Handy–Bessis bounds for a superconducting island with Josephson energy 4 cos 2φ + 20 sin 2φ − 6 cos 3φ

A superconducting island has H = 4n² + V in units of its charging energy e²/2C, with V = 4 cos 2φ + 20 sin 2φ − 6 cos 3φ. The phase φ has period 2π, and n = −i d/dφ counts Cooper pairs, with no cut-off. V has a local minimum of −26.0 at φ ≈ 2.19; a local minimum of −16.0 at φ ≈ −0.683; a local maximum of 19.5 at φ ≈ −2.68; a local maximum of 24.3 at φ ≈ 0.825. Bound the lowest level, E₀.

Bounds, including derived ones, are rounded outwards (lower ones down, upper ones up). Widths come from the printed numbers.

The lowest state has no node, so cₜ = ∫ψ cos tφ dφ and sₜ = ∫ψ sin tφ dφ are the moments of a positive measure. For a test function h, (H − E)h = R with
  R = −4h″ + (4 cos 2φ + 20 sin 2φ − 6 cos 3φ − E)h.
At E = E₀, ∫Rψ dφ = 0. Taking h = cos tφ and sin tφ gives
  −3cₜ₊₃ + 2cₜ₊₂ + [4t² − E]cₜ + 2cₜ₋₂ − 3cₜ₋₃ + 10sₜ₊₂ − 10sₜ₋₂ = 0
  −10cₜ₊₂ + 10cₜ₋₂ − 3sₜ₊₃ + 2sₜ₊₂ + [4t² − E]sₜ + 2sₜ₋₂ − 3sₜ₋₃ = 0
With c₀ = 1, in terms of E, c₁, s₁, c₂, s₂ and s₃,
  c₃ = (−E + 4c₂ + 20s₂)/6
  s₄ = (5E + 30c₁ + 6s₁ − 3Es₁ − 20c₂ − 91s₂ + 6s₃)/9
  c₄ = (−E + 18c₁ − 3Ec₁ + 30s₁ − 5c₂ + 20s₂ + 30s₃)/9
  s₅ = (90 + 20E − 120c₁ + 30Ec₁ − 261s₁ − 6Es₁ + 10c₂ − 238s₂ − 9Es₂ − 288s₃)/27
  c₅ = (6 + 16E + 103c₁ − 2Ec₁ + 40s₁ − 10Es₁ − 22c₂ − 3Ec₂ − 290s₂ + 40s₃)/9

Their Toeplitz matrix must be positive. Where that fails, some h has R > 0, which the integral above forbids at E₀. At E = −17,
  h = 20.3 + 14 cos φ − 13 sin φ − 10 sin 2φ + cos 3φ
  h″ = −14 cos φ + 13 sin φ + 40 sin 2φ − 9 cos 3φ
  R = 242.1 + 194 cos φ − 147 sin φ + 39.2 cos 2φ + 37 sin 2φ + 89.2 cos 3φ + 114 sin 3φ + 58 cos 4φ + 19 sin 4φ + 2 cos 5φ + 40 sin 5φ − 3 cos 6φ
R is positive, with minimum 2.6 at φ ≈ 2.15. As h > 0 too, the local energy E + R/h exceeds E, and E₀ > −17 (Barta).
The table has the best bounds found as more moments are used, each with an exactly checked h. Diagonalization guides the search for E. The interval's width is relative to the first excitation energy, E₁ − E₀ ≈ 4.52.

moments up to | matrix size | E₀ | width | seconds
harmonic 4 | 5 | [−24.4, 20.4] | 9.9 | 0.03
harmonic 6 | 7 | [−15.3, −0.9] | 3.2 | 0.03
harmonic 8 | 9 | [−12.2, −10.2] | 0.44 | 0.04
harmonic 10 | 11 | [−11.43, −11.23] | 0.044 | 0.07
harmonic 12 | 13 | [−11.336, −11.321] | 0.0033 | 0.1
harmonic 14 | 15 | [−11.32865, −11.32791] | 1.6×10⁻⁴ | 0.2
harmonic 16 | 17 | [−11.328293, −11.328262] | 6.9×10⁻⁶ | 0.3
harmonic 20 | 21 | [−11.32827788, −11.32827785] | 6.6×10⁻⁹ | 0.4

E₀ is concave in the coefficient of cos 2φ in V, with slope ⟨cos 2φ⟩. The same method gives E₀ ≥ −11.2241781 at 3.5 and E₀ ≥ −11.4383536 at 4.5. The chords to E₀ ≤ −11.32827785 at 4 put ⟨cos 2φ⟩ in [−0.221, −0.208], and diagonalization gives −0.214.

Perturbation theory about the free island multiplies its lowest state by 1 + h₁ + h₂ + …, with
  h₁ = (−3 cos 2φ − 15 sin 2φ + 2 cos 3φ)/12
  h₂ = (−3900 cos φ + 19500 sin φ − 2700 cos 4φ + 1125 sin 4φ − 156 cos 5φ − 780 sin 5φ + 50 cos 6φ)/14400
Its energy term vanishes at order 3. Its partial sums, of the terms as rounded, compare with the best bounds on E₀ as follows.

order | energy term | sum | (sum − nearer bound)/(E₁ − E₀)
0 and 1 | 0 | 0 | 2.5
2 | −13.5 | −13.50 | −0.48
4 | 84503/14400 ≈ 5.87 | −7.63 | 0.82
5 | −9065/1536 ≈ −5.90 | −13.53 | −0.49
6 | ≈ −24.62 | −38.15 | −5.9

Let E* be the lowest level for V = 4 cos 2φ + 20 sin 2φ − 3 cos 3φ. With test functions h,
  R = −4h″ + (4 cos 2φ + 20 sin 2φ − 3 cos 3φ − E)h
  −1.5cₜ₊₃ + 2cₜ₊₂ + [4t² − E]cₜ + 2cₜ₋₂ − 1.5cₜ₋₃ + 10sₜ₊₂ − 10sₜ₋₂ = 0
  −10cₜ₊₂ + 10cₜ₋₂ − 1.5sₜ₊₃ + 2sₜ₊₂ + [4t² − E]sₜ + 2sₜ₋₂ − 1.5sₜ₋₃ = 0
  c₃ = (−E + 4c₂ + 20s₂)/3
  s₄ = (20E + 60c₁ + 12s₁ − 6Es₁ − 80c₂ − 391s₂ + 12s₃)/9
  c₄ = (−4E + 36c₁ − 6Ec₁ + 60s₁ + 7c₂ + 80s₂ + 60s₃)/9
At E = −16,
  h = 96 + 60 cos φ − 60 sin φ − 50 sin 2φ + cos 3φ
  h″ = −60 cos φ + 60 sin φ + 200 sin 2φ − 9 cos 3φ
  R = 1034.5 + 722 cos φ − 565 sin φ + 294 cos 2φ + 230 sin 2φ + 484 cos 3φ + 480 sin 3φ + 410 cos 4φ − 10 sin 4φ + 2 cos 5φ + 85 sin 5φ − 1.5 cos 6φ
R is positive, with minimum 25 at φ ≈ 2.16. Also h > 0, so E* > −16.
Moments up to harmonic 20 put E* in [−9.96476060, −9.96476058], and E* − E₀ in [1.36351725, 1.36351730].